From D towards DQG, one inequality at a time: MgSiH₂, (4e, 6o)

The model geometry is Cs, with these bond lengths in Å: Mg–Si 2.56; each Si–H 1.55. Angles: H1–Si–H2 91°, H1–Si–Mg 79°. H is the Coulomb Hamiltonian of 4 electrons in the 6 natural orbitals of a ¹A′ CASSCF/cc-pVDZ solution, with 12 inner orbitals (9 a′, 3 a″) kept full. This finite model is defined by its integrals in double precision, and its lower bounds say nothing about the continuum.

Orbitals (Cs labels; main atomic weights; outer means beyond the valence shells):
1 (a′): on Si; Si 3s 47%, Si 3p 38%
2 (a′): σ(Mg–Si); Mg 3s 62%, Si 3p 30%
3 (a′): nonbonding; Si 3p 56%, Mg 3s 21%
4 (a′): partly outer
5 (a″): Mg 3p
6 (a′): outer

The determinant Φ with occupations |220000⟩ lies at −489.6294 hartree. E is H's lowest singlet eigenvalue, in millihartree (mEh) from there, and −E will be called the correlation energy. Starting from the D lower bound, how much does each short violated inequality of type Q or G buy?

Energy bounds are rounded outwards (lower ones down, upper ones up). The gaps and percentages that follow come from the printed numbers.

⟨H⟩ is linear in the one- and two-electron density matrices (the moments), so its minimum under conditions that every state obeys is a lower bound, here certified in interval arithmetic. The minimizing moments are called the optimum. With annihilators a, occupations n = a†a and their total N, ⟨B†B⟩ ≥ 0 for any linear combination B of monomials aa (D), a†a† (Q) or a†a (G). The moments are spin-invariant, and obey the sum rules ⟨X(N − 4)⟩ = ⟨XS_z⟩ = 0 for X = 1 or a†a.

Full CI (65 ¹A′ functions) gives a state Ψ with the leading weights |220000⟩ 0.885, |202000⟩ 0.073, |111100⟩ 0.0096, |200020⟩ 0.0089, |020200⟩ 0.0042, |022000⟩ 0.0036 and occupations 1.953, 1.813, 0.173, 0.024, 0.024, 0.013. Ψ proves E ≤ −51.23 and is numerically exact, so a lower bound's gap to that is its own slack. D gives E ≥ −371.2, a gap of 625% of the correlation energy, and DQG gives E ≥ −53.47 (4.4%, in 0.1 s). Each step below finds a few monomials that expose a violation in the last optimum, imposes the condition on all their combinations (a small block of its matrix), and minimizes again. Progress is given as a share of the way from D to DQG. Moments are uncertified, and those of the D optimum include the occupations 1.810, 1.772, 0.313, 0.039, 0.000, 0.066.

Step 1. The optimum violates Q on orbital 1 [on Si]. For B = a†₁↑a†₁↓, B†B = (1−n₁↑)(1−n₁↓) = 1 − n₁↑ − n₁↓ + n₁↑n₁↓ has the mean 0.015 in Ψ, but −0.410 in that optimum. Then E ≥ −354.2, up by 17.0, and 5.4% of the way.

Step 2. The optimum violates Q on orbitals 1 [on Si] and 2 [σ(Mg–Si)]. Take B₁ = a†₂↑a†₂↓ and B₂ = a†₁↑a†₁↓.
rounded mean of | Ψ | after step 1
B₁†B₁ = (1−n₂↑)(1−n₂↓) = 1 − n₂↑ − n₂↓ + n₂↑n₂↓ | 0.086 | 0.025
B₂†B₂ = (1−n₁↑)(1−n₁↓) = 1 − n₁↑ − n₁↓ + n₁↑n₁↓ | 0.015 | 0.000
B₁†B₂ = a₂↓a₂↑a†₁↑a†₁↓ = a†₁↑a†₁↓a₂↓a₂↑ | 0.018 | −0.839
In the last column B₂ has a mean square of about zero, which by Cauchy–Schwarz leaves no room for such a cross term. For B = B₁ + B₂, ⟨B†B⟩ = 0.025 + 0.000 − 2×0.839 = −1.653, against 0.137 in Ψ. Then E ≥ −275.8, up by 78.4, and 30% of the way.

Step 3. The optimum violates G on orbitals 1 [on Si] and 2 [σ(Mg–Si)]. Take B₁ = a†₁↑a₂↓ and B₂ = a†₂↑a₂↓.
rounded mean of | Ψ | after step 2
B₁†B₁ = (1−n₁↑)n₂↓ = n₂↓ − n₁↑n₂↓ | 0.016 | 0.076
B₂†B₂ = (1−n₂↑)n₂↓ = n₂↓ − n₂↑n₂↓ | 0.008 | 0.030
B₁†B₂ = −n₂↓a†₂↑a₁↑ | −0.004 | 0.427
In the last column the cross term's size exceeds the Cauchy–Schwarz limit √(0.076×0.030) = 0.048. For B = B₁ − B₂, ⟨B†B⟩ = 0.076 + 0.030 − 2×0.427 = −0.748, against 0.032 in Ψ. Then E ≥ −234.3, up by 41.5, and 43% of the way.

Step 4. The optimum violates Q on orbitals 2 [σ(Mg–Si)] and 3 [nonbonding]. Take B₁ = a†₂↑a†₂↓ and B₂ = a†₂↑a†₃↓.
rounded mean of | Ψ | after step 3
B₁†B₁ = (1−n₂↑)(1−n₂↓) = 1 − n₂↑ − n₂↓ + n₂↑n₂↓ | 0.086 | 0.094
B₂†B₂ = (1−n₂↑)(1−n₃↓) = 1 − n₂↑ − n₃↓ + n₂↑n₃↓ | 0.015 | 0.053
B₁†B₂ = −(1 − n₂↑)a†₃↓a₂↓ | 0.000 | 0.245
In the last column the cross term's size exceeds the Cauchy–Schwarz limit √(0.094×0.053) = 0.071. For B = B₁ − B₂, ⟨B†B⟩ = 0.094 + 0.053 − 2×0.245 = −0.343, against 0.101 in Ψ. Then E ≥ −228.6, up by 5.7, and 45% of the way.

Step 5. The optimum violates Q on orbitals 1 [on Si] and 2 [σ(Mg–Si)]. Take B₁ = a†₁↑a†₁↓ and B₂ = a†₁↑a†₂↓.
rounded mean of | Ψ | after step 4
B₁†B₁ = (1−n₁↑)(1−n₁↓) = 1 − n₁↑ − n₁↓ + n₁↑n₁↓ | 0.015 | 0.062
B₂†B₂ = (1−n₁↑)(1−n₂↓) = 1 − n₁↑ − n₂↓ + n₁↑n₂↓ | 0.008 | 0.000
B₁†B₂ = −(1 − n₁↑)a†₂↓a₁↓ | −0.004 | 0.183
In the last column B₂ has a mean square of about zero, which by Cauchy–Schwarz leaves no room for such a cross term. For B = B₁ − B₂, ⟨B†B⟩ = 0.062 + 0.000 − 2×0.183 = −0.304, against 0.031 in Ψ. Then E ≥ −216.0, up by 12.6, and 49% of the way.

Step 6. The optimum violates G on orbitals 1 [on Si] and 4 [partly outer]. Take B₁ = a†₁↑a₄↓ and B₂ = a†₁↑a₁↓.
rounded mean of | Ψ | after step 5
B₁†B₁ = (1−n₁↑)n₄↓ = n₄↓ − n₁↑n₄↓ | 0.009 | 0.030
B₂†B₂ = (1−n₁↑)n₁↓ = n₁↓ − n₁↑n₁↓ | 0.008 | 0.014
B₁†B₂ = (1 − n₁↑)a†₄↓a₁↓ | 0.000 | −0.135
In the last column the cross term's size exceeds the Cauchy–Schwarz limit √(0.030×0.014) = 0.020. For B = B₁ + B₂, ⟨B†B⟩ = 0.030 + 0.014 − 2×0.135 = −0.226, against 0.017 in Ψ. Then E ≥ −201.9, up by 14.1, and 53% of the way.

Step 7. The optimum violates G on orbitals 1 [on Si], 2 [σ(Mg–Si)] and 3 [nonbonding]. Take B₁ = a†₂↑a₃↓ and B₂ = a†₁↑a₂↓.
rounded mean of | Ψ | after step 6
B₁†B₁ = (1−n₂↑)n₃↓ = n₃↓ − n₂↑n₃↓ | 0.078 | 0.182
B₂†B₂ = (1−n₁↑)n₂↓ = n₂↓ − n₁↑n₂↓ | 0.016 | 0.036
B₁†B₂ = a†₃↓a₂↑a†₁↑a₂↓ = −a†₁↑a†₃↓a₂↓a₂↑ | 0.000 | −0.218
In the last column the cross term's size exceeds the Cauchy–Schwarz limit √(0.182×0.036) = 0.081. For B = B₁ + B₂, ⟨B†B⟩ = 0.182 + 0.036 − 2×0.218 = −0.218, against 0.094 in Ψ. Then E ≥ −197.5, up by 4.4, and 55% of the way.

Step 8. The optimum violates Q on orbitals 1 [on Si], 2 [σ(Mg–Si)] and 3 [nonbonding]. Take B₁ = a†₁↓a†₃↑ and B₂ = a†₁↑a†₂↓.
rounded mean of | Ψ | after step 7
B₁†B₁ = (1−n₁↓)(1−n₃↑) = 1 − n₁↓ − n₃↑ + n₁↓n₃↑ | 0.015 | 0.052
B₂†B₂ = (1−n₁↑)(1−n₂↓) = 1 − n₁↑ − n₂↓ + n₁↑n₂↓ | 0.008 | 0.049
B₁†B₂ = a₃↑a₁↓a†₁↑a†₂↓ = a†₁↑a†₂↓a₃↑a₁↓ | 0.000 | 0.182
In the last column the cross term's size exceeds the Cauchy–Schwarz limit √(0.052×0.049) = 0.050. For B = B₁ − B₂, ⟨B†B⟩ = 0.052 + 0.049 − 2×0.182 = −0.263, against 0.023 in Ψ. Then E ≥ −184.2, up by 13.3, and 59% of the way.

Step 9. The optimum violates Q on orbitals 1 [on Si], 2 [σ(Mg–Si)] and 3 [nonbonding]. Take B₁ = a†₁↑a†₂↓ and B₂ = a†₂↑a†₃↓.
rounded mean of | Ψ | after step 8
B₁†B₁ = (1−n₁↑)(1−n₂↓) = 1 − n₁↑ − n₂↓ + n₁↑n₂↓ | 0.008 | 0.092
B₂†B₂ = (1−n₂↑)(1−n₃↓) = 1 − n₂↑ − n₃↓ + n₂↑n₃↓ | 0.015 | 0.038
B₁†B₂ = a₂↓a₁↑a†₂↑a†₃↓ = a†₂↑a†₃↓a₂↓a₁↑ | 0.000 | 0.151
In the last column the cross term's size exceeds the Cauchy–Schwarz limit √(0.092×0.038) = 0.059. For B = B₁ − B₂, ⟨B†B⟩ = 0.092 + 0.038 − 2×0.151 = −0.172, against 0.023 in Ψ. Then E ≥ −181.0, up by 3.2, and 60% of the way.

Step 10. The optimum violates Q on orbitals 1 [on Si], 2 [σ(Mg–Si)] and 3 [nonbonding]. Take B₁ = a†₃↑a†₃↓, B₂ = a†₂↑a†₂↓ and B₃ = a†₁↑a†₁↓.
rounded mean of | Ψ | after step 9
B₁†B₁ = (1−n₃↑)(1−n₃↓) = 1 − n₃↑ − n₃↓ + n₃↑n₃↓ | 0.906 | 0.762
B₂†B₂ = (1−n₂↑)(1−n₂↓) = 1 − n₂↑ − n₂↓ + n₂↑n₂↓ | 0.086 | 0.097
B₃†B₃ = (1−n₁↑)(1−n₁↓) = 1 − n₁↑ − n₁↓ + n₁↑n₁↓ | 0.015 | 0.071
B₁†B₂ = a₃↓a₃↑a†₂↑a†₂↓ = a†₂↑a†₂↓a₃↓a₃↑ | −0.257 | −0.267
B₁†B₃ = a₃↓a₃↑a†₁↑a†₁↓ = a†₁↑a†₁↓a₃↓a₃↑ | −0.059 | −0.228
B₂†B₃ = a₂↓a₂↑a†₁↑a†₁↓ = a†₁↑a†₁↓a₂↓a₂↑ | 0.018 | −0.083
For B = B₁ + 2B₂ + 2B₃, the last column gives ⟨B†B⟩ = 0.762 + 4×0.097 + 4×0.071 − 4×0.267 − 4×0.228 − 8×0.083 = −1.210, against 0.190 in Ψ. Then E ≥ −173.1, up by 7.9, and 62% of the way.

Some later steps, taken in the same way:
step | type | the block's lowest eigenvalue | E ≥ | of the way | gap over −E
15 | G | −0.068 | −153.2 | 69% | 199%
20 | Q | −0.046 | −145.9 | 71% | 185%
30 | G | −0.032 | −131.8 | 75% | 157%
40 | G | −0.012 | −123.0 | 78% | 140%

At step 10, withdrawing the block of step 1, 2, 3, 4, 5, 6, 7, 8, 9 or 10 would cost under 0.1, under 0.1, 0.5, 12.2, 13.0, 13.1, 12.8, 9.4, 2.9 or 7.9 mEh. After step 40, the whole matrices still have an eigenvalue of −0.18 in Q and −0.43 in G.